Order of two Bloch levels at M in a tetragonal lattice with space group P4₂/mmc

A particle in the infinite continuum has H = −∇² + V, with

V = 0.1 C₁ + 0.1 C₂
C₁ = cos x + cos y
C₂ = cos x cos z − cos y cos z

The coordinates are the phases bᵢ·r of the cell's reciprocal basis, so ∇² = ∂x² + ∂y² + 0.75∂z², with energies in units of ħ²b₁²/2m. Reciprocal vectors G = (h, j, l) have integer entries, and |G|² = h² + j² + 0.75l².

At Bloch vector k = (1/2, 1/2, 0), sector A is even under (x, y, z) → (x, −y, z) and (x, y, −z), and odd under (−x, y, z). Sector B is even under (−x, y, z), (−y, −x, z + π) and (x, y, −z). Bound their lowest levels, E_A and E_B, and Δ = E_B − E_A.

Bounds are rounded outwards (lower ones down, upper ones up). Percentages and bounds on Δ come from the printed numbers.

Term by term V ≥ −(0.1×2 + 0.1×2) = −0.4, and subdividing the cell proves V ≥ v = −0.201.

Sector A has symmetrized waves of kinetic energy 0.5, 1.25, 2.5, …, of which nine are needed.

function | kinetic energy t | mean square
f₁ = sin(x/2) cos(y/2) | 0.5 | 1/4
f₂ = sin(x/2) cos(y/2) cos z | 1.25 | 1/8
f₃ = sin(3x/2) cos(y/2) | 2.5 | 1/4
f₄ = sin(x/2) cos(3y/2) | 2.5 | 1/4
f₅ = sin(3x/2) cos(y/2) cos z | 3.25 | 1/8
f₆ = sin(x/2) cos(3y/2) cos z | 3.25 | 1/8
f₇ = sin(x/2) cos(y/2) cos 2z | 3.5 | 1/8
f₈ = sin(3x/2) cos(y/2) cos 2z | 5.5 | 1/8
f₉ = sin(x/2) cos(3y/2) cos 2z | 5.5 | 1/8

C₁f₁ = (1/2) f₃ + (1/2) f₄
C₂f₁ = −f₂ + (1/2) f₅ − (1/2) f₆
Vf₁ = −0.1 f₂ + 0.05 f₃ + 0.05 f₄ + 0.05 f₅ − 0.05 f₆
C₁f₂ = (1/2) f₅ + (1/2) f₆
C₂f₂ = −(1/2) f₁ + (1/4) f₃ − (1/4) f₄ − (1/2) f₇ + (1/4) f₈ − (1/4) f₉
Vf₂ = −0.05 f₁ + 0.025 f₃ − 0.025 f₄ + 0.05 f₅ + 0.05 f₆ − 0.05 f₇ + 0.025 f₈ − 0.025 f₉

So f₁ has energy θ = 0.5, and squared couplings (after normalization) w₂ = 0.1²/2 = 0.005, w₃ = 0.05² = 0.0025, w₄ = 0.05² = 0.0025, w₅ = 0.05²/2 = 0.00125 and w₆ = 0.05²/2 = 0.00125. Orthogonal to f₁ and f₂, H ≥ t + v ≥ 2.5 − 0.201 = 2.299. So E = 0.4896 is a lower bound if the Schur complement of H − E on f₁ and f₂ is nonnegative. Each other function lowers that by at most the product of its couplings over t + v − E, which leaves 1/4 × [[a, b], [b, c]], with
a = 0.0104 − 0.005/1.8094 − 0.0025/2.5594 ≥ 0.00665
c = 0.3802 − 0.00125/1.8094 − 0.0025/2.5594 − 0.00125/2.8094 − 0.000625/4.8094 ≥ 0.37795
b = −0.05
As a > 0 and ac ≥ b², E_A ≥ 0.4896. From above, f₁ + u f₂ has energy (0.5 − 0.1 u + 0.625 u²)/(1 + 0.5 u²), and u = 0.13 gives E_A ≤ 0.4934.

Sector B starts at t = 0.5, 2.5, 3.25, …, of which six are needed.

function | t | mean square
g₁ = cos(x/2) cos(y/2) | 0.5 | 1/4
g₂ = cos(3x/2) cos(y/2) + cos(x/2) cos(3y/2) | 2.5 | 1/2
g₃ = cos(3x/2) cos(y/2) cos z − cos(x/2) cos(3y/2) cos z | 3.25 | 1/4
g₄ = cos(3x/2) cos(3y/2) | 4.5 | 1/4
g₅ = cos(5x/2) cos(y/2) + cos(x/2) cos(5y/2) | 6.5 | 1/2
g₆ = cos(5x/2) cos(y/2) cos z − cos(x/2) cos(5y/2) cos z | 7.25 | 1/4

C₁g₁ = g₁ + (1/2) g₂
C₂g₁ = (1/2) g₃
Vg₁ = 0.1 g₁ + 0.05 g₂ + 0.05 g₃
C₁g₂ = g₁ + (1/2) g₂ + g₄ + (1/2) g₅
C₂g₂ = −(1/2) g₃ + (1/2) g₆
Vg₂ = 0.1 g₁ + 0.05 g₂ − 0.05 g₃ + 0.1 g₄ + 0.05 g₅ + 0.05 g₆

Here θ = 0.5 + 0.1 = 0.6, and w₂ = 0.05²×2 = 0.005 and w₃ = 0.05² = 0.0025. Keeping g₁ and g₂, with E = 0.5963 below 3.25 − 0.201:
a = 0.0037 − 0.0025/2.4527 ≥ 0.00268
c = 3.9074 − 0.0025/2.4527 − 0.01/3.7027 − 0.005/5.7027 − 0.0025/6.4527 ≥ 3.90241
|b| = |0.1 + 0.0025/2.4527| ≤ 0.10102
As a > 0 and ac ≥ b², E_B ≥ 0.5963. From above, g₁ + u g₂ has energy (0.6 + 0.2 u + 5.1 u²)/(1 + 2 u²), and u = −0.026 gives E_B ≤ 0.5975.

So far 0.1029 ≤ Δ ≤ 0.1079, which already puts A lower. Now let P project on a sector's n functions of least kinetic energy, listed above or not. Ritz's upper bound ignores the rest. Schur's lower bound keeps the couplings to them, but lowers V to −0.201 among them. Aronszajn's lowers W = V + 0.201 ≥ 0 to WP(PWP)⁻¹PW, and also bounds the second level, which Temple's inequality needs.

sector | n | Ritz (upper) | Schur | Aronszajn | Temple | (upper − best lower)/splitting | time
A | 1 | 0.500 | 0.487 | 0.488 | 0.478 | 11% | 4 ms
A | 4 | 0.49093 | 0.48991 | 0.48992 | 0.48751 | 0.95% | 4 ms
A | 9 | 0.4899942 | 0.4899894 | 0.4899894 | 0.4899612 | 0.0045% | 4 ms
A | 23 | 0.48998962 | 0.48998959 | 0.48998959 | 0.48998932 | 2.8×10⁻⁵% | 5 ms
B | 1 | 0.6000 | 0.5960 | 0.5960 | 0.5956 | 3.8% | 4 ms
B | 3 | 0.5964677 | 0.5964647 | 0.5964647 | 0.5964598 | 0.0028% | 4 ms
B | 7 | 0.59646572 | 0.59646483 | 0.59646484 | 0.59646276 | 0.00083% | 4 ms

Hence 0.10647522 ≤ Δ ≤ 0.10647613, and A is lower. Among all the levels at this k (uncertified), E_A is shared by bands 2 and 3 and E_B is band 4.

First-order perturbation theory gives Δ = 0.1. Second order gives 0.5 − 0.005/0.75 − 0.005/2 − 0.0025/2.75 ≈ 0.4899242 for A, which is provably too low, by about 0.061% of |Δ|. For B it gives 0.6 − 0.005/2 − 0.0025/2.75 ≈ 0.5965909, which is provably too high, by about 0.12% of |Δ|.

Against E_A ≈ 0.489989592 (from a more precise calculation), at n = 9 the Ritz value, 0.489994111, is 0.000004519 too high and the Schur bound, 0.489989419, is 0.000000173 too low. The omitted part of the state has mean kinetic energy 5.9 and mean potential −0.002 (uncertified), where the bound assumes −0.201. Giving every omitted function the least of their kinetic energies, 5.5, makes the Schur bound 0.489988912, which multiplies its error by 3.9. Using the floor −0.4 instead makes the Schur bound 0.489989234, which multiplies its error by 2.1.